Magnetization steps of spins 1 on a polyhedron of 26 triangles and 3 quadrilaterals

All 18 sites have spin s = 1. H = Σ J Sᵢ·Sⱼ over 45 bonds:
J = 1 on the path 1–2–…–18, 1–3, 1–5, 1–6, 2–4, 2–6, 3–5, 4–6, 4–8, 4–9, 5–7, 5–9, 6–8, 7–9, 7–11, 8–12, 10–12, 10–15, 10–16, 11–13, 11–16, 12–15, 13–15, 13–16, 13–18, 14–17, 14–18, 15–17, 16–18
Bound the lowest energy E(S) of each total spin. With M the total Sᶻ, which M are provably the ground state's in H − hM?

Bounds on E(S) are rounded outwards (lower ones down, upper ones up), and the largest ε is rounded up. Gaps, steps and percentages come from the printed numbers.

The polarized state has E(18) = 45×1 = 45. A magnon Σ uᵢS⁻ᵢ lowers this by ε if εuᵢ = Σⱼ J sⱼ(uᵢ − uⱼ). Here Σⱼ J sⱼ is 4 on {1,2,3,14,17,18}, 6 on {4,5,6,13,15,16} and 5 on {7…12}, which leads to ε(ε − 2)(ε − 5)²(ε − 6)(ε² − 12ε + 33)²(ε³ − 10ε² + 24ε − 8)(ε³ − 19ε² + 117ε − 233)² = 0. The largest ε is the top root of ε³ − 19ε² + 117ε − 233, just under 8.1701 (2-fold). With each spin split into 2s spins 1/2, magnons are bosons whose hard cores and SᶻSᶻ repulsion (J > 0) only raise the energy, so E(18 − k) ≥ 45 − 8.1701k, and ε is the saturation field.

For S = 16, split H − (53/6)M into solvable pieces and their symmetry images, whose minima add up to a lower bound. S(A) sums the spins on the sites A, and a ⊗ b → c gives the sizes of two spins and of their sum. M′ is a piece's own M:
  S₇·S₁₁ − 2M′ is least at 1 ⊗ 1 → 1: −1 − 2×1 = −3; likewise S₈·S₁₂ and S₉·S₁₀
  (1/6) S₄·S(2,3,8) − (2/3)M′ is least at 1 ⊗ 3 → 3: (1/6)×(−1) − (2/3)×3 = −13/6 [12 images]
  (1/6) S(1,2,3)² − M′ is least at spin 2: (1/6)×6 − 1×2 = −1; likewise S(14,17,18)²
  (1/3) S(1,2,6)² − 2M′ is least at spin 2: (1/3)×6 − 2×2 = −2; likewise S(1,3,5)², S(2,3,4)², S(13,14,18)², S(14,15,17)² and S(16,17,18)²
  (1/2) S(4,5,6)² − 3M′ is least at spin 2: (1/2)×6 − 3×2 = −3; likewise S(13,15,16)²
  (5/12) S(4,8,9)² − (5/2)M′ is least at spin 2: (5/12)×6 − (5/2)×2 = −5/2; likewise S(5,7,9)², S(6,7,8)², S(10,11,16)², S(10,12,15)² and S(11,12,13)²
  (1/12) S(7,8,9)² − (1/2)M′ is least at spin 2: (1/12)×6 − (1/2)×2 = −1/2; likewise S(10,11,12)²
Bonds in several pieces get their full J: 2/3 + 1/3 = 1 on 1–2; 2/3 + 2×1/6 = 1 on 1–5; 5/6 + 1/6 = 1 on 4–8, 7–8 (and bonds equivalent by symmetry). The pieces' fields total 2×2 + 1 + 4×2/3 = 23/3 on 1, 2, 3, 14, 17, 18; 3 + 5/2 + 2 + 2×2/3 = 53/6 on 4, 5, 6, 13, 15, 16; 2×5/2 + 2 + 2×2/3 + 1/2 = 53/6 on 7…12. The field missing on single spins costs at most 6×(7/6)×1 = 7. Subtract the squares' s(s+1) terms, 36. The sum is −3×3 − 12×13/6 − 2×1 − 6×2 − 2×3 − 6×5/2 − 2×1/2 − 7 − 36 = −114, so at M = S, E(S) ≥ −114 + (53/6)S.

A moment bound minimizes ⟨H⟩ requiring only ⟨O†O⟩ ≥ 0 for spin polynomials O of a given degree, and that S² acts as S(S+1) in the moments used. From degree 2 it also uses two facts about a sector's lowest state: ⟨[H, Sᵢ·Sⱼ×Sₖ]⟩ = 0, and ⟨[O, [H, O]]⟩ ≥ 0 for O = Σ c Sᵢ·Sⱼ. At S = 16 the sizes are 21 (<0.1 s) and 1116 (6 s) moments. Certified bounds on E(S), with the pieces retuned for each S:
S | multiplets | magnons ≥ | pieces ≥ | degree 1 ≥ | degree 2 ≥ | trial ≤
17 | 17 | 36.829 | 36.166 | 14.564 | 36.519 | 36.830
16 | 153 | 28.659 | 27.333 | 7.350 | 28.579 | 28.988
15 | 951 | 20.489 | 19.000 | 0.619 | 21.167 | 21.729
14 | 4539 | 12.319 | 11.000 | −5.638 | 14.275 | 14.929
13 | 17,595 | 4.149 | 4.000 | −11.432 | 7.896 | 8.653
12 | 57,324 | −4.021 | −3.000 | −16.771 | 2.025 | 2.853
11 | 160,548 | −12.191 | −9.000 | −21.664 | −3.346 | −2.438
10 | 392,598 | −20.361 | −15.000 | −26.120 | −8.225 | −7.259
9 | 847,382 | −28.531 | −20.000 | −30.147 | −12.621 | −11.615
8 | 1,626,322 | −36.701 | −24.000 | −33.752 | −16.548 | −15.516
7 | 2,787,966 | −44.872 | −28.000 | −36.942 | −20.018 | −18.979
6 | 4,276,350 | −53.042 | −32.000 | −39.722 | −23.046 | −22.015
5 | 5,860,206 | −61.212 | −35.000 | −42.096 | −25.643 | −24.626
4 | 7,131,024 | −69.382 | −38.000 | −44.069 | −27.811 | −26.818
3 | 7,596,144 | −77.552 | −41.000 | −45.644 | −29.548 | −28.588
2 | 6,857,307 | −85.722 | −44.000 | −46.823 | −30.845 | −29.936
1 | 4,805,595 | −93.892 | −46.000 | −47.608 | −31.697 | −30.851
0 | 1,730,787 | −102.062 | −48.000 | −48.001 | −32.109 | −31.312

Relative to the spectrum's width, about 45 + 31.312 = 76.312, the worst gaps to the trial energies are 93% for magnons (at S = 0), 22% for pieces (at S = 0), 29% for degree 1 (at S = 17) and 1.4% for degree 2 (at S = 7).

M = S is lowest wherever its trial energy − hS is below the lower bound − hS′ of every other spin S′. That proves these steps below saturation:
  M = 16 between h = 28.988 − 21.167 = 7.821 and 36.829 − 28.988 = 7.841
This, at 8/9 of the full M, spans 0.24% of the saturation field. The table leaves M = 0, 1, 2, 3, 4, 5, 6, 7, 8, 9, 10, 11, 12, 13, 14, 15 and 17 undecided.